The 6hφ level of ClH¹⁷⁺ at R = 4 bohr

An electron in ℝ³ has H = −½Δ − 17/r_A − 1/r_B in atomic units, with A and B fixed 4 apart. In ξ = (r_A+r_B)/4 and η = (r_B−r_A)/4, 6hφ has axial angular momentum m = 3, no node in ξ and 2 nodes in η. We enclose the 6hφ eigenvalue E.

Bounds are rounded outwards (lower ones down, upper ones up). Gaps and percentages come from the printed numbers, unless stated otherwise.

At R = 0 the level is the 6h state of charge 18, at −9/2. 4fφ, 5gφ and 6hφ never cross, so at large R they end at −289/32 (n = 4 on A), −289/50 (n = 5 on A) and −289/72 (n = 6 on A), 6hφ with parabolic numbers n₁ = 0, n₂ = 2. The multipole series −289/72 − 1/R − 18/(17R²) + 198/(289R³) estimates −4.319, without proof.

With E = −(1/8)p², 2r_Ar_B(H−E) splits into
X = −∂(ξ²−1)∂ + 9/(ξ²−1) + p²(ξ²−1) − 72ξ on ξ > 1 and Y = −∂(1−η²)∂ + 9/(1−η²) + p²(1−η²) − 64η on |η| < 1.
Let α be X's lowest eigenvalue, and β Y's third. Both grow with p, and they cancel at the p of 6hφ. So any p and λ with α ≥ λ ≥ −β prove E ≥ −(1/8)p², and the reverse inequalities prove the reverse.

For a lower bound take p = 5.95 and λ = −47.5, and put ν = 72/2p = 720/119 and x = 11.9(ξ−1). Expand in Laguerre functions, f = x^(3/2) e^(−x/2) Σ cₖLₖ⁽³⁾(x), whose squared norms go as the binomials C(k+3,3). X is the diagonal 23.8(k+2) − ν(ν−1) − 72, plus D†D with D = x d/dx + x/2 − 601/119, minus 53.55/(x+23.8). D†D is a sum of squares that link neighbouring k. The last term is −9/4 plus more squares, since f²x/(x+23.8) is the minimum of (f−d)² + xd²/23.8 over a second series d with coefficients dₖ. Dropping the squares that reach k ≥ 2 can only lower X + 47.5. It leaves a diagonal tail ≥ 37.8 and this form, exact in the proof and rounded here:
−9.707c₀² + 56.37c₁² + (3.550c₀ + 4c₁)² + 2.25(c₀ − d₀)² + 9(c₁ − d₁)² + 0.3782(d₀ − d₁)².
Gaussian elimination, here and below on the exact form, gives the pivots 2.63 (d₀), 3.22 (c₀), 9.29 (d₁), 12.6 (c₁). Each negative one counts an eigenvalue under λ, and with no negative pivot, α ≥ −47.5.

On series Σ (2l+1)uₗPₗ⁽³⁾(η) of associated Legendre functions, Y − 47.5 has the form Σ C(l+3,6)[(2l+1)(l²+l−111.5)uₗ² + 64(l+4)(uₗ−uₗ₊₁)² + 35.4025(l+4)(l+5)(uₗ−uₗ₊₂)²/(2l+3)]. Dropping the squares that reach l ≥ 13 leaves a tail ≥ 70.5 and this symmetric 10×10 band matrix:
l | diagonal | to l+1 | to l+2 | pivot
3 | −28.22 | −448 | −220.3 | −28.2
4 | −110.4 | −3584 | −1622 | 7002
5 | 1693 | −16128 | −6863 | 3411
6 | 17424 | −53760 | −21808 | −59388
7 | 91365 | −147840 | −57727 | 202804
8 | 348522 | −354816 | −134291 | 289986
9 | 1.087×10⁶ | −768768 | −283503 | 552098
10 | 2.941×10⁶ | −1537536 | −554680 | 1.25×10⁶
11 | 6.120×10⁶ | −2882880 | – | 2.69×10⁶
12 | 9.006×10⁶ | – | – | 3.45×10⁶
With 2 negative pivots, β ≥ 47.5 and E ≥ −(1/8)(5.95)² ≥ −4.43.

For an upper bound keep every square, but set the coefficients with k ≥ 2 or l ≥ 13 to zero, which can only raise α and β. At p = 5.85, λ = −47.6 and ν = 80/13, X + 47.6 gives
−11.57c₀² + 47.34c₁² + (3.654c₀ + 4c₁)² + 4(2.654c₁)² + 2.25(c₀ − d₀)² + 9(c₁ − d₁)² + 0.3846(d₀ − d₁)² + 1.923d₁²,
which is about −1.7 at (d₀, c₀, d₁, c₁) = (5, 6, −1, −1), so α < −47.6. Y − 47.6 gives Σ C(l+3,6)[(2l+1)(l²+l−111.6)uₗ² + 64(l+4)(uₗ−uₗ₊₁)² + 34.2225(l+4)(l+5)(uₗ−uₗ₊₂)²/(2l+3)]:
l | diagonal | to l+1 | to l+2 | pivot
3 | −36.26 | −448 | −212.9 | −36.3
4 | −170.8 | −3584 | −1568 | 5364
5 | 1426 | −16128 | −6634 | 2507
6 | 16534 | −53760 | −21081 | −91285
7 | 88897 | −147840 | −55803 | 174779
8 | 342534 | −354816 | −129815 | 257431
9 | 1.074×10⁶ | −768768 | −274054 | 450780
10 | 2.915×10⁶ | −1537536 | −536192 | 771032
11 | 7.090×10⁶ | −2882880 | – | 1.06×10⁶
12 | 1.583×10⁷ | – | – | −2.47×10⁶
With 3 negative pivots, β < 47.6 and E < −4.27.

Keeping N Laguerre and L Legendre terms, and tuning p, gives these bounds on E. The spreads are the distances between the two bounds on α, and on β, at the true p.
N | L | α spread | β spread | lower | upper | gap/(−E) | time
0 | 0 | – | – | −24.7 | none | – | 7 ms
2 | 4 | 0.8 | 60 | −11.1 | −3.1 | 186% | 10 ms
2 | 6 | 0.8 | 28 | −7.32 | −3.89 | 80% | 8 ms
2 | 8 | 0.8 | 8 | −4.88 | −4.23 | 15% | 9 ms
2 | 10 | 0.8 | 0.4 | −4.364 | −4.285 | 1.8% | 10 ms
3 | 12 | 0.008 | 0.006 | −4.29696 | −4.29607 | 0.021% | 10 ms
4 | 14 | 9×10⁻⁶ | 4×10⁻⁵ | −4.2962082 | −4.2962051 | 7.2×10⁻⁵% | 9 ms
5 | 16 | 3×10⁻⁹ | 1×10⁻⁷ | −4.2962054050 | −4.2962053968 | 1.9×10⁻⁷% | 10 ms
The first row, with no squares, solves 8p + 36/p − 1296/p² = 108.25. With long cuts but one whole group of squares omitted, the bound is −9.07 without 64(1−η) (111% too low), −7.99 without p²(1−η²) (86% too low), −4.90 without D†D (14% too low) and −4.323 without the differences of the dₖ (0.62% too low). The estimate −4.319 was 0.53% too low.

Uncertified, the eigenfunctions of X and Y for 6hφ have ⟨ξ⟩ = 1.466, ⟨ξ²⟩ = 2.200, ⟨η⟩ = 0.364 and ⟨η²⟩ = 0.267. So ⟨1/r_A⟩ = (1/2)(1.466 + 0.364)/(2.200 − 0.267) = 0.473, ⟨1/r_B⟩ = (1/2)(1.466 − 0.364)/(2.200 − 0.267) = 0.285. Their unrounded values give ⟨−½Δ⟩ = 4.04 and, by the virial theorem, dE/dR = 0.065.

Changing the number of η nodes from 2, cuts that reach a gap of 0.01% before rounding give:
level | ξ, η nodes | p | N | L | E
4fφ | 0, 0 | 8.6 | 2 | 12 | [−9.2758, −9.2750]
5gφ | 0, 1 | 7.0 | 3 | 12 | [−6.0415, −6.0412]
6hφ | 0, 2 | 5.9 | 4 | 12 | [−4.2966, −4.2961]
7iφ | 0, 3 | 5.1 | 4 | 13 | [−3.2436, −3.2434]
8kφ | 0, 4 | 4.5 | 5 | 13 | [−2.5357, −2.5355]